Certifying the spin gap of a seven-site cluster with 11 bonds in the Hubbard model

The seven sites have one orbital each, and the 11 bonds are 1–2–…–7, 1–6, 2–6, 4–6, 4–7 and 5–7. The Hamiltonian is H = −t Σ hᵢⱼ + U Σ nᵢ↑nᵢ↓, where hᵢⱼ = Σσ (c†ᵢσ cⱼσ + h.c.) hops along a bond. Here t = 1 and U = 2, so energies are in units of t.

For seven electrons in this finite lattice model, E(S) is the lowest energy with total spin S. Which spin lies lowest, and by how much?

Bounds are rounded outwards (lower ones down, upper ones up, after a tiny safety margin that can shift even round values). Gaps and percentages come from the rounded numbers.

The one-electron levels are −3.414, −1.414, −0.586, 1 (twice), 1.414 and 2, so seven free electrons leave an open shell, with one in the two orbitals at 1. That level is spanned by |1⟩ − |2⟩ + |4⟩ − |5⟩ and |1⟩ − |2⟩ + |4⟩ − |7⟩. The odd ring on sites 4, 6 and 7 puts the graph outside Lieb's theorem.

S | multiplets | free electrons | E(S) ≤ (numerical eigenvector)
1/2 | 784 | −9.83 | −6.857
3/2 | 392 | −8.24 | −5.660
5/2 | 48 | −5.41 | −3.866
7/2 | 1 | 0.00 | 0.001

The trial states suggest Δ = E(3/2) − E(1/2) ≈ 1.197, but a positive lower bound on Δ needs a lower bound on E(3/2) above −6.857. We minimize ⟨H⟩ over moments for which ⟨A†B⟩ is a positive semidefinite matrix, and verify the dual solution in interval arithmetic. The sector enters as ⟨A†Z⟩ = 0 for Z = Σnᵢ − 7 and the total Sᶻ − S and S⁺, which annihilate a multiplet's top state. Moments are averaged over the symmetry (5↔7). Rung 0 draws A and B from 1, cᵢσ, nᵢ, nᵢ↑nᵢ↓, cᵢ↑cᵢ↓ and the spins Sᵢ, and each later rung adds a family, all together with adjoints, spin-rotated images and i ↔ j.

rung | added | moments | seconds | E(1/2) ≥ | E(3/2) ≥ | Δ ≥ | Δ ≤
0 | – | 223 and 223 | 0.08 | −9.546 | −7.922 | −1.065 | 3.886
1 | nᵢ↓cᵢ↑ on the 7 sites | 317 and 317 | 0.1 | −7.252 | −6.047 | 0.810 | 1.592
2 | Sᶻᵢcⱼ↑ + S⁻ᵢcⱼ↓ on the 11 bonds | 876 and 876 | 0.9 | −6.941 | −5.839 | 1.018 | 1.281
3 | Sᶻᵢcₖ↑ + S⁻ᵢcₖ↓ on the 10 pairs i, k two bonds apart | 1687 and 1687 | 5.6 | −6.897 | −5.779 | 1.078 | 1.237
4 | nᵢcⱼ↑ on the 11 bonds | 2661 and 2661 | 24 | −6.890 | −5.733 | 1.124 | 1.230
5 | c†ⱼ↓cᵢ↑cᵢ↓ on the 11 bonds | 3909 and 3909 | 38 | −6.874 | −5.688 | 1.169 | 1.214
6 | c†ᵢσ cⱼσ′ and cᵢσ cⱼσ′ on the 11 bonds | 4262 and 4262 | 56 | −6.872 | −5.684 | 1.173 | 1.212

Rung 1 is the first to prove Δ > 0, and the last bracket is 3.3% as wide as the expected gap. For the other spins, rung 0 without the condition on S⁺ gives E(S) ≥ −5.054 for all S ≥ 5/2. So the ground state is a doublet, and these bounds put every other spin at least 1.173 higher. Here the sectors are small enough for verified Cholesky factorizations of H − E. With the numerical eigenvectors they give −6.8574 ≤ E(1/2) ≤ −6.8573 and −5.6601 ≤ E(3/2) ≤ −5.6600, so 1.1972 ≤ Δ ≤ 1.1974. The differences of each rung's two lower bounds, 1.205, 1.102, 1.118, 1.157, 1.186 and 1.188 from rung 1 on, are only estimates. At rung 3, a rotation-invariant mixture with only ⟨S²⟩ ≥ 15/4 has 755 moments and gives E(3/2) ≥ −6.515, a loss of 0.736. Keeping Sᶻ = 3/2 but dropping the condition on S⁺ gives −5.780, a loss of 0.001.

Some uncertified moments at rung 6, beside the symmetry-averaged trial states', are:

moment | S = 1/2, optimum | S = 1/2, trial | S = 3/2, optimum | S = 3/2, trial
⟨Sᶻ₁⟩ | 0.011 | 0.010 | 0.201 | 0.194
⟨Sᶻ₂⟩ | −0.016 | −0.018 | 0.100 | 0.097
⟨Sᶻ₃⟩ | −0.004 | −0.004 | 0.329 | 0.337
⟨Sᶻ₄⟩ | −0.018 | −0.020 | 0.225 | 0.230
⟨Sᶻ₅⟩ | 0.276 | 0.279 | 0.308 | 0.310
⟨Sᶻ₆⟩ | −0.025 | −0.025 | 0.028 | 0.021
⟨h₁₂⟩ | 1.220 | 1.235 | 0.887 | 0.921
⟨h₁₆⟩ | 1.184 | 1.188 | 0.904 | 0.922
⟨h₂₃⟩ | 1.142 | 1.143 | 0.925 | 0.924
⟨h₂₆⟩ | 0.657 | 0.654 | 0.831 | 0.827
⟨h₃₄⟩ | 1.253 | 1.260 | 0.549 | 0.525
⟨h₄₅⟩ | 0.841 | 0.848 | 0.649 | 0.650
⟨h₄₆⟩ | 0.375 | 0.369 | 0.653 | 0.661
⟨h₅₆⟩ | 0.854 | 0.859 | 0.773 | 0.782
electrons per orbital at −1.414 | 1.940 | 1.944 | 1.912 | 1.939
electrons per orbital at −0.586 | 1.932 | 1.939 | 1.025 | 1.004
electrons per orbital at 1.000 | 0.529 | 0.527 | 0.976 | 0.987
electrons per orbital at 1.414 | 0.051 | 0.045 | 0.083 | 0.059
electrons per orbital at 2.000 | 0.046 | 0.044 | 0.055 | 0.050

For other values of U the first rungs give these lower bounds on Δ.

U | E(1/2) ≤ | E(3/2) ≤ | difference | rung 1 | rung 2 | rung 3
−8 | −28.854 | −22.266 | 6.588 | 5.793 | 6.031 | 6.138
−2 | −13.811 | −11.357 | 2.454 | 2.255 | 2.327 | 2.354
1 | −8.240 | −6.873 | 1.367 | 1.257 | 1.318 | 1.336
4 | −4.714 | −3.787 | 0.927 | −0.036 | 0.471 | 0.579
8 | −2.604 | −2.208 | 0.396 | −0.591 | 0.096 | 0.196
16 | −1.354 | −1.174 | 0.180 | −0.461 | 0.058 | 0.117